Magnetization steps of spins 1/2 on a 12-site fragment of the triangular lattice

All 12 sites have spin s = 1/2. H = Σ J Sᵢ·Sⱼ over 18 bonds:
J = 1 on the path 3–4–…–7, the path 8–9–…–12, 1–3, 1–4, 2–6, 2–7, 4–8, 5–8, 5–9, 6–9, 8–10, 10–12
Bound the lowest energy E(S) of each total spin. With M the total Sᶻ, which M are provably the ground state's in H − hM?

Bounds on E(S) are rounded outwards (lower ones down, upper ones up), and the largest ε is rounded up. Gaps, steps and percentages come from the printed numbers.

The polarized state has E(6) = 18×0.25 = 4.5. A magnon Σ uᵢS⁻ᵢ lowers this by ε if εuᵢ = Σⱼ J sⱼ(uᵢ − uⱼ). Here Σⱼ J sⱼ is 1 on {1,2,3,7,11,12} and 2 on {4,5,6,8,9,10}, which leads to ε(ε − 3/2)³(ε² − (7/2)ε + 2)(ε³ − 5ε² + (13/2)ε − 9/8)² = 0. The largest ε is the top root of ε³ − 5ε² + (13/2)ε − 9/8, just under 2.8758 (2-fold). Magnons are bosons whose hard cores and SᶻSᶻ repulsion (J > 0) only raise the energy, so E(6 − k) ≥ 4.5 − 2.8758k, and ε is the saturation field.

For S = 3, split H − (21/16)M into solvable pieces, whose minima add up to a lower bound. S(A) sums the spins on the sites A, and a ⊗ b → c gives the sizes of two spins and of their sum. M′ is a piece's own M:
  (3/8) S₁·S₃ − (3/8)M′ is least at 1/2 ⊗ 1/2 → 0: (3/8)×(−3/4) − (3/8)×0 = −9/32; likewise S₂·S₇ and S₁₁·S₁₂
  (3/8) S₄·S(1,3,5,8) is least at 1/2 ⊗ 2 → 3/2: (3/8)×(−3/2) = −9/16; likewise S₆·S(2,5,7,9) and S₁₀·S(8,9,11,12)
  (5/16) S(1,3,4)² − (15/16)M′ is least at spin 1/2: (5/16)×(3/4) − (15/16)×(1/2) = −15/64; likewise S(2,6,7)² and S(10,11,12)²
  (5/16) S(4,5,8)² − (3/8)M′ is least at spin 1/2: (5/16)×(3/4) − (3/8)×(1/2) = 3/64; likewise S(5,6,9)² and S(8,9,10)²
  (3/16) S(5,8,9)² − (9/16)M′ is least at spin 1/2: (3/16)×(3/4) − (9/16)×(1/2) = −9/64
Bonds in several pieces get their full J: 5/8 + 3/8 = 1 on 1–3, 1–4, 4–5, 5–8 (and bonds equivalent by symmetry). The pieces' fields total 15/16 + 3/8 = 21/16 on 1, 2, 3, 4, 6, 7, 10, 11, 12; 9/16 + 2×3/8 = 21/16 on 5, 8, 9. Subtract the squares' s(s+1) terms, 297/64. The sum is −3×9/32 − 3×9/16 − 3×15/64 + 3×3/64 − 9/64 − 297/64 = −63/8, so at M = S, E(S) ≥ −63/8 + (21/16)S.

A moment bound minimizes ⟨H⟩ requiring only ⟨O†O⟩ ≥ 0 for spin polynomials O of a given degree (at degree 3, scalars and vectors on connected sites), and that S² acts as S(S+1) in the moments used. From degree 2 it also uses two facts about a sector's lowest state: ⟨[H, Sᵢ·Sⱼ×Sₖ]⟩ = 0, and ⟨[O, [H, O]]⟩ ≥ 0 for O = Σ c Sᵢ·Sⱼ. At S = 3 the sizes are 10 (<0.1 s), 116 (0.1 s) and 218 (0.2 s) moments. Certified bounds on E(S), with the pieces retuned for each S:
S | multiplets | magnons ≥ | pieces ≥ | degree 1 ≥ | degree 2 ≥ | degree 3 ≥ | trial ≤
5 | 11 | 1.624 | 1.500 | −3.859 | 1.527 | 1.624 | 1.625
4 | 54 | −1.252 | −1.500 | −5.232 | −1.051 | −0.999 | −0.995
3 | 154 | −4.128 | −3.938 | −5.938 | −3.082 | −3.050 | −3.044
2 | 275 | −7.004 | −4.500 | −6.415 | −3.904 | −3.746 | −3.632
1 | 297 | −9.879 | −4.500 | −6.677 | −4.381 | −4.293 | −4.267
0 | 132 | −12.755 | −4.500 | −6.751 | −4.501 | −4.501 | −4.499

Relative to the spectrum's width, about 4.5 + 4.499 = 8.999, the worst gaps to the trial energies are 92% for magnons (at S = 0), 9.9% for pieces (at S = 3), 61% for degree 1 (at S = 5), 3.0% for degree 2 (at S = 2) and 1.3% for degree 3 (at S = 2).

M = S is lowest wherever its trial energy − hS is below the lower bound − hS′ of every other spin S′. That proves these steps below saturation:
  M = 0 between h = 0 and −4.293 + 4.499 = 0.206
  M = 1 between h = −4.267 + 4.5 = 0.233 and −3.746 + 4.267 = 0.521
  M = 3 between h = −3.044 + 3.746 = 0.702 and −0.999 + 3.044 = 2.045
  M = 4 between h = −0.995 + 3.05 = 2.055 and 1.624 + 0.995 = 2.619
  M = 5 between h = 1.625 + 0.999 = 2.624 and 4.5 − 1.625 = 2.875
The widest of these, at 1/2 of the full M, spans 47% of the saturation field. The table leaves M = 2 undecided.